Ground-state bootstrap of two coupled Kerr oscillators

Bosonic modes a and b have, with no cut-off on the number of quanta,
  H = a†²a² − 3a†a + b†²b² − 3b†b − 0.5(a†b + b†a).
Bound its lowest eigenvalue E₀ on both sides.

Bounds, including derived ones, are rounded outwards (lower ones down, upper ones up). Widths, growth factors and percentages come from the printed numbers.

H conserves a†a + b†b. Means are taken in a ground state, averaged over all phase rotations that fix H, (a, b) → (b, a) and complex conjugation, so they are real. The equations of motion are
  [a, H] = 2a†a² − 3a − 0.5b
  [b, H] = 2b†b² − 0.5a − 3b
No operator lowers the ground energy, so ⟨O†[H, O]⟩ ≥ 0:
  O = a: −2⟨a†²a²⟩ + 3⟨a†a⟩ + 0.5⟨b†a⟩ ≥ 0
  O = a†: 2⟨a†²a²⟩ + ⟨a†a⟩ − 0.5⟨b†a⟩ − 3 ≥ 0
  O = a†a: 0.5⟨b†a⟩ ≥ 0
  O = a†b: 2⟨a†²b†a²b⟩ − 2⟨a†b†²ab²⟩ + 0.5⟨a†b†a²⟩ + 4⟨a†b†ab⟩ − 0.5⟨b†²ab⟩ − 2⟨b†²b²⟩ + 0.5⟨b†a⟩ ≥ 0

For a short certificate, H equals −9.23 + Σ v†Gv, where the positive pivots of G's Gaussian elimination show that it is a sum of squares:
  v = (b†b, b†a, a†b, a†a, 1), G = [0.956, −0.123, 0.1756, −0.08105, −2.00165; −0.123, 0.0473, −0.0403, 0.1756, −0.127; 0.1756, −0.0403, 0.0473, −0.123, −0.127; −0.08105, 0.1756, −0.123, 0.956, −2.00165; −2.00165, −0.127, −0.127, −2.00165, 9.23], pivots ≈ 0.96, 0.031, 0.0051, 0.037, 0.048
    v†Gv = 0.956a†²a² + 0.0526(a†²ab + a†b†a²) − 0.0403(a†²b² + b†²a²) − 0.0675a†b†ab + 0.0526(a†b†b² + b†²ab) + 0.956b†²b² − 3a†a − 0.5(a†b + b†a) − 3b†b + 9.23
  v = (b², ab, a²), G = [0.044, −0.0526, 0.0403; −0.0526, 0.0675, −0.0526; 0.0403, −0.0526, 0.044], pivots ≈ 0.044, 0.0046, 0.0029
    v†Gv = 0.044a†²a² − 0.0526(a†²ab + a†b†a²) + 0.0403(a†²b² + b†²a²) + 0.0675a†b†ab − 0.0526(a†b†b² + b†²ab) + 0.044b†²b²
So E₀ ≥ −9.23. With squares only, the optimum has ⟨(a†a + b†b − 4)(a†a + b†b − 5)⟩ = −0.22, which no whole number of quanta allows. Imposing the sign of such products, near the mean numbers that diagonalization gives for the Kerr modes and their total, closes 41% of its distance from the best upper bound found below.

By themselves, squares O†O with O above degree 2 add nothing, since their leading terms can't cancel. They count in the rows that impose both ⟨O†O⟩ ≥ 0 and ⟨O†[H, O]⟩ ≥ 0, which do not use the products. The table has the least and greatest ⟨H⟩ that the constraints allow, for all O up to a degree, from exactly checked semidefinite duals. The width between them is relative to 2.90, the best upper bound's gain over the best coherent state, whose energy is about −6.125.

constraints | free moments | lower | upper | width | seconds
squares only | 6 | −9.151 | none | — | 0.05
squares and such products | 6 | −9.101 | none | — | 0.08
both, degree 2 | 10 | −9.14 | −2.69 | 2.2 | 0.1
both, degree 3 | 17 | −9.106 | −8.45 | 0.23 | 0.3
both, degree 4 | 25 | −9.0308 | −8.82 | 0.073 | 0.6
both, degree 5 | 35 | −9.02827386 | −9.02827385 | 3.4×10⁻⁹ | 2

A trial state with 30 oscillator states a mode gives E₀ ≤ −9.02827385. With constraints left out at degree 4, each bound's distance from the opposite end of the best interval, [−9.02827386, −9.02827385], grows by the factor in brackets:

restriction | lower | upper
O above degree 2 only annihilates | −9.14 (×44) | −2.69 (×30)
O above degree 2 has at most one creation operator | −9.093 (×26) | −3.36 (×27)
no O above degree 2 mixes modes | −9.124 (×38) | −7.29 (×8.3)
⟨O†[H, O]⟩ ≥ 0 only to degree 3, stationarity kept | −9.0310 (×1.1) | −8.71 (×1.5)
⟨O†O⟩ only to degree 3 | −9.092 (×25) | −8.69 (×1.6)

With ⟨H⟩ at most the trial state's energy, the constraints bound other means, beside uncertified values.

mean of | certified at degree 4 | an optimum with squares only
a†a | [1.999, 2.090] | 2.18
a†²a² | [2.27, 2.59] | 2.82
a†b + b†a | [3.14, 3.33] | 3.45
a†b†ab | [3.72, 4.10] | 4.49

The best coherent state, rounded to a = 1.3 and b = 1.3, gives E₀ ≤ −6.117. On the Fock states |0, 4⟩, |1, 3⟩, |2, 2⟩, |3, 1⟩, |4, 0⟩,
  H = [0, −1, 0, 0, 0; −1, −6, −0.5√6, 0, 0; 0, −0.5√6, −8, −0.5√6, 0; 0, 0, −0.5√6, −6, −1; 0, 0, 0, −1, 0],
and the vector (0.05, 0.42, 1, 0.42, 0.05) gives E₀ ≤ −9.02811. The ratio ⟨a†²a²⟩/⟨a†a⟩² is in [0.51, 0.65], so the number distribution is narrower than Poisson's.